A particle in a convex quadrilateral

The vertices are A(0, 0), B(4, 1), C(5, 3) and D(4, 4). Bound the lowest eigenvalue λ of the continuum −∇² with hard walls.

Bounds are rounded outwards (lower ones down, upper ones up), and mean energies are rounded up. Gaps and errors come from the printed bounds.

Each side has a linear function d that vanishes on it, and a point's distance from it is d/|∇d|.

side | function | length | value at (7/2, 2) | length/distance
AB | d₁ = 4y − x | √17 | 9/2 | 34/9
BC | d₂ = y + 7 − 2x | √5 | 2 | 5/2
CD | d₃ = 8 − x − y | √2 | 5/2 | 4/5
DA | d₄ = x − y | 4√2 | 3/2 | 16/3

The area is S = 7.5, the perimeter P = 13.430, and the last column adds up to Q = 12.411. As d₁ + 3d₂ + 7d₄ = 21, the inradius is R ≤ 21/(√17 + 3√5 + 7√2) ≤ 1.013. With j = 2.4048255… the first zero of J₀, the classical inequalities for convex regions give:

name | inequality | bound
Hersch | λ ≥ (π/2R)² | 2.404
Makai | λ ≥ (πP/4S)² | 1.977
Faber–Krahn | λ ≥ πj²/S | 2.422
Pólya–Szegő | λ ≤ j²Q/2S | 4.786
Pólya | λ ≤ (πP/2S)² | 7.912

Next, |∇ψ|² = (1/5)(∂xψ + 2∂yψ)² + (1/5)(2∂xψ − ∂yψ)². The longest chords in these directions are (12/7)×(1, 2) (between D and (16/7, 4/7)) and 1×(2, −1) (between B and (2, 2)). On a chord t×v, the squared derivative along v costs at least π²/t², so λ ≥ π²(49/720 + 1/5) ≥ 2.645.

Barta's bound is the infimum of −∇²φ/φ for a positive φ. With φ = d₁^0.7 d₂^0.5 d₃^0.7 d₄ that ratio is

3.57/d₁² + 1.25/d₂² + 0.42/d₃² − 4.2/(d₁d₂) + 2.94/(d₁d₃) + 7/(d₁d₄) − 0.7/(d₂d₃) + 3/(d₂d₄).

Exact Bernstein coefficients on 23 triangles show it to be at least 2.24. At (3.5, 2.1), where d = (4.9, 2.1, 2.4, 1.4), it is 2.249. This bound is below Faber–Krahn's.

Crouzeix–Raviart elements prove λ₂ ≥ 6.11, so Temple's bound is mean − variance/(6.11 − mean). The trial states are d₁d₂d₃d₄ times a polynomial. The mean energy and variance below belong to the polynomial that is best for Temple, and Rayleigh's upper bound has its own.

degree | terms | mean | variance | Temple | Rayleigh | gap/Rayleigh | time
0 | 1 | 5.370 | 32.3 | no bound | 5.370 | – | 6 ms
1 | 3 | 3.905 | 3.67 | 2.240 | 3.808 | 41% | 8 ms
2 | 6 | 3.6942 | 1.11 | 3.234 | 3.671 | 12% | 10 ms
4 | 15 | 3.703 | 0.795 | 3.372 | 3.635 | 7.2% | 20 ms
6 | 28 | 3.6581 | 0.504 | 3.452 | 3.628 | 4.9% | 30 ms
8 | 45 | 3.713 | 0.5034 | 3.502 | 3.62679 | 3.4% | 50 ms

Lehmann–Goerisch with 376 quintic finite-element functions gives 3.626266 ≤ λ ≤ 3.626276. Measured from the latter, Temple's error at degree 8 is about 240 times Rayleigh's. At B, with 130.6°, ψ grows as r^1.38, but these polynomials as r².